Delsarte–Yudin bounds for 44 quaternionic lines on ℍP² with the Riesz repulsion 1/r⁴

N = 44 lines in quaternionic 3-space act as classical particles. Unit vectors x and y have the distance r = √(1 − |⟨x,y⟩|²). The energy E sums 1/r⁴ over all 946 pairs, and E₀ is its minimum.

Bounds are rounded outwards (lower ones down, upper ones up). Gaps come from the printed bounds.

With t = |⟨x,y⟩|², a pair has f(t) = 1/(1 − t)². The zonal polynomials of ℍP² are P₁ = (3t − 1)/2, P₂ = (28t² − 21t + 3)/10, P₃ = (30t³ − 36t² + 12t − 1)/5, P₄ = (99t⁴ − 165t³ + 90t² − 18t + 1)/7, … By the addition theorem, each structure factor S_k = 1 + (1/22) Σ_pairs P_k(t) is a sum of squares. For h = Σ c_k P_k,
E = 968 c₀ − 22 h(1) + Σ_pairs (f − h) + 22 Σ_(k≥1) c_k S_k,
so E₀ ≥ 968 c₀ − 22 h(1) if h ≤ f and c₁, c₂, … ≥ 0.

Where should h touch f? The uniform moments are ⟨t^j⟩ = 1/3, 1/7, 1/14, 5/126, … If S₁ to S_m vanished, a particle's 43 partners would have Σ t^j = 44⟨t^j⟩ − 1 = 41/3, 37/7, 15/7, 47/63, … up to j = m. Rule m, the Gauss or Radau quadrature for these sums, puts w partners at each root t of a polynomial. As f's derivatives are nonnegative, its Hermite interpolant there is an h ≤ f. Each has c_k ≥ 0, and proves E₀ ≥ 22 Σ w f. The last column is the rule's own 1 + Σ w P_(m+1)(t), which no real configuration can make negative. All entries are calculated from the unrounded t and w.
m | polynomial | t (w) | f(t) | lower bound | S_(m+1)
1 | 129t − 41 | 0.318 (43) | 2.149 | 2032 | −2.6
2 | t(287t − 111) | 0 (7.66), 0.387 (35.34) | 1.000, 2.659 | 2235.8 | −0.59
3 | 812t² − 399t + 27 | 0.081 (12.08), 0.410 (30.92) | 1.184, 2.876 | 2271.1 | 1.9
At m = 4, the rule has a root outside (0, 1). Rule 3 has S₅ = 1.1, S₆ = 0.56, S₇ = 1.2, S₈ = 1.1, S₉ = 0.96, and nothing negative up to k = 16, so by duality those degrees add nothing.

For an explicit h of degree 3, round the nodes to 0.1, 0.1, 0.4, 0.4 (doubled where h is tangent). Calculated unrounded and shown to 4 decimals, f's divided differences are
order 0: 1.2346, 1.2346, 2.7778, 2.7778
order 1: 2.7435, 5.144, 9.2593
order 2: 8.0018, 13.7174
order 3: 19.052
h = 1.2346 + 2.7435(t − 0.1) + 8.0018(t − 0.1)² + 19.052(t − 0.1)²(t − 0.4)
= 0.964 + 2.8578t − 3.4294t² + 19.052t³
= 2.7876 + 6.5412 P₁ + 6.9404 P₂ + 3.1753 P₃.
Here f − h = (t − 0.1)²(t − 0.4)² f⁽⁴⁾(ξ)/24 ≥ 0, h(1) = 19.44 and E₀ ≥ 2270.

The best of 1000 numerical descents has, numerically, 17 kinds of site, with t from 0.0003 to 0.492. Its verified energy gives 2271.1 ≤ E₀ ≤ 2284.6. Random positions average 3153.3, so the correlation energy (the amount that the upper bound saves) is 868.7. Relative to the correlation energy, the gap is 29% at degree 1, 5.6% at 2 and 1.6% at 3.

Of the remaining gap of 13.5, Σ (f − h) supplies 55.5% (all shares are uncertified, and from unrounded values). Here the trial's pairs are assigned to the relaxed optimum's nearest shell in t:
r | partners, relaxed | partners, trial | share of gap
0.768 | 30.9 | 31.27 | 39.9%
0.959 | 12.1 | 11.73 | 15.6%
The S_k supply 44.5%. Forbidding P_k at degree 3 adds the last column to the relative gap. A 0 means zero within the solvers' tolerance.
k | c_k | relaxed S_k | trial S_k | share of gap | loss
1 | 6.58 | 0 | 2.0×10⁻⁵ | under 0.1% | 126%
2 | 7.03 | 0 | 0.0069 | 7.9% | 27%
3 | 3.16 | 0 | 0.071 | 36.6% | 4.1%

No slack term can exceed the gap, so a ground state has every r ≥ 0.44 (by interval bounds on the last f − h; the trial's least is 0.713) and S₁ ≤ 13.5/(22c₁) ≤ 0.094.